Bounds on ground-state correlations in the infinite-U Hubbard model on the three-leg ladder at n = 4/9

Spin-½ electrons move on an infinite one-dimensional lattice with sites A, B and C in each cell, and the operators c are projected so that no site is doubly occupied. Each cell's bonds, with the far end's cell offset in brackets, are of three types:
  α (legs): A–A(1), C–C(1)
  β (legs): B–B(1)
  γ (rungs): A–B, B–C
Coordination numbers are 3 for A and C, and 4 for B.

  H = −Σ_bonds t T_ij,

with T_ij = Σ_σ (c†_iσ c_jσ + h.c.) and n_i = n_i↑ + n_i↓. Here t = 1. There are n = 4/9 electrons per site, or 4/3 per cell, and e is the ground-state energy per site. What can be proved about ⟨S(A0)·S(A1)⟩ and ⟨T(A0,A1)⟩, with S_i the spin at i, and about other local means, in any ground state averaged over the translations and point symmetries of H? Sites are named by position, so B1 is site B of cell 1.

Bounds and proved ranges are rounded outwards (lower ends down, upper ends up). Percentages and ratios come from the printed numbers.

Averaging also over spin rotations changes none of the means bounded here. The state's expectation values (moments) have the given density, and obey four more kinds of constraint. Minimizing and maximizing a mean over all symmetric moments that do so is a semidefinite program, whose dual certifies the range.

Positivity: ⟨O†O⟩ ≥ 0 for every O on one bond, and for all linear combinations of the following. Operators are taken from windows: those of radius 0 to 6, counted in bonds, around the site A0 hold 1, 4, 9, 15, 21, 27 and 33 sites. The largest supplies c_i. That of radius 2 supplies S_i; n_i; c†_i c_j; c_i c_j; ñ_i c_j; S_i c_j; S_i S_j. Here a pair i, j is a bond; ñ_i = n_i − 2/3. Adjoints and all spin components are included. These involve 687 moments and give e ≥ −0.9080.

Energy: a ground state lies below every trial state. Uncorrelated sites, filled at random, have energy 0. A Fermi sea with one fixed spin direction on each site (a net spin of 0.22 per site) gives e ≤ −0.7404. Matrix-product states of bond dimension 16, 40 and 100 give e ≤ −0.7886, −0.8112 and −0.8192. So the moments' energy is held below −0.8192.

Stationarity: ⟨[H, O]⟩ = 0 for every number-conserving O. A search among O of low degree gave eight independent equations with no new moments, raising the bound to −0.9076. An example follows. We write S_ij = ½ c†_i σ c_j + h.c. (σ being the Pauli matrices).
O = Σ_σ c†_iσ c_jσ − h.c., with i = B0, j = A0, gives after merging equivalent terms
  −2⟨n(A0)⟩ + 2⟨n(B0)⟩ − ⟨T(A0,C0)⟩ + 0.5⟨n(B0) T(A0,C0)⟩ − 2⟨S(B0)·S(A0,C0)⟩ − ⟨n(A0) T(B0,A1)⟩ + 4⟨S(A0)·S(B0,A1)⟩ + ⟨n(B0) T(A0,B1)⟩ − 4⟨S(B0)·S(A0,B1)⟩ = 0.
From the best trial state's unrounded means these terms are about −0.8845, 0.8977, −0.1293, −0.0118, 0.1334, −0.0580, −0.2930, 0.0775 and 0.2682, with sum 0.0002. Without stationarity, the moments found at the lowest and highest ⟨S(A0)·S(A1)⟩ make it −0.55 and −0.26.

Stability: the state is a ground state of H − μN for some chemical potential μ, so ⟨O†[H − μN, O]⟩ ≥ 0. This is imposed for linear combinations of one-site operators from the window of radius 2. Since μ is unknown, they have to conserve N. For Hermitian O it is the sum rule ⟨[O, [H, O]]⟩ ≥ 0:
  O = n(A0) gives ⟨T(A0,B0)⟩ + 2⟨T(A0,A1)⟩ ≥ 0.

The table has the proved ranges as constraints are added, and then as some are weakened again.
constraints | ⟨S(A0)·S(A1)⟩ | ⟨T(A0,A1)⟩ | seconds
single bonds and energy | −0.359 to 0.120 | −0.185 to 1.000 | <0.1
positivity and energy | −0.136 to 0.058 | 0.383 to 0.678 | 2
+ stationarity | −0.128 to 0.055 | 0.391 to 0.674 | 2
+ stability | −0.128 to 0.055 | 0.391 to 0.674 | 2
all four, with the mean-field ceiling −0.7404 | −0.161 to 0.071 | 0.264 to 0.682 | 2
no energy ceiling | −0.299 to 0.139 | −0.110 to 0.685 | 2
no energy ceiling and no stability | −0.299 to 0.139 | −0.685 to 0.685 | 2
For ⟨S(A0)·S(A1)⟩, stationarity narrows the range by 5.7%. With no ceiling it is 2.4 times as wide. For ⟨T(A0,A1)⟩, stationarity narrows the range by 4.1%. With no ceiling it is 2.8 times as wide, and there stability cuts 42% of the range.

With all constraints, the proved ranges are these, beside uncertified values.
mean | bonds apart | proved range | best trial state | mean field
⟨n(A0)⟩ | 0 | 0.374 to 0.518 | 0.442 | 0.448
⟨n(B0)⟩ | 0 | 0.298 to 0.585 | 0.449 | 0.438
⟨T(A0,A1)⟩ | 1 | 0.391 to 0.674 | 0.514 | 0.532
⟨T(A0,B0)⟩ | 1 | 0.226 to 0.698 | 0.505 | 0.362
⟨T(B0,B1)⟩ | 1 | 0.105 to 0.680 | 0.420 | 0.433
⟨T(A0,A2)⟩ | 2 | −0.263 to 0.488 | 0.132 | 0.040
⟨T(B0,B2)⟩ | 2 | −0.499 to 0.499 | 0.007 | −0.005
⟨S(A0)·S(A1)⟩ | 1 | −0.128 to 0.055 | −0.023 | 0.032
⟨S(A0)·S(B0)⟩ | 1 | −0.138 to 0.055 | −0.047 | 0.041
⟨S(B0)·S(B1)⟩ | 1 | −0.193 to 0.080 | −0.032 | 0.036
⟨S(A0)·S(C0)⟩ | 2 | −0.271 to 0.250 | 0.005 | 0.050
⟨S(A0)·S(A2)⟩ | 2 | −0.252 to 0.242 | −0.004 | 0.050
⟨n(A0) n(B0)⟩ | 1 | 0.050 to 0.247 | 0.144 | 0.163
⟨n(A0) n(A1)⟩ | 1 | 0.032 to 0.234 | 0.135 | 0.130
⟨n(B0) n(B1)⟩ | 1 | 0.007 to 0.356 | 0.162 | 0.145
⟨n(A0) n(A2)⟩ | 2 | 0.064 to 0.337 | 0.192 | 0.200

The sign of the spin correlation is left open for ⟨S(A0)·S(A1)⟩, ⟨S(A0)·S(B0)⟩, ⟨S(B0)·S(B1)⟩, ⟨S(A0)·S(C0)⟩ and ⟨S(A0)·S(A2)⟩. The ranges exclude none of the mean-field values. The energy itself is known to 11% of the 0.8192 gained over the uncorrelated sites: −0.9076 ≤ e ≤ −0.8192.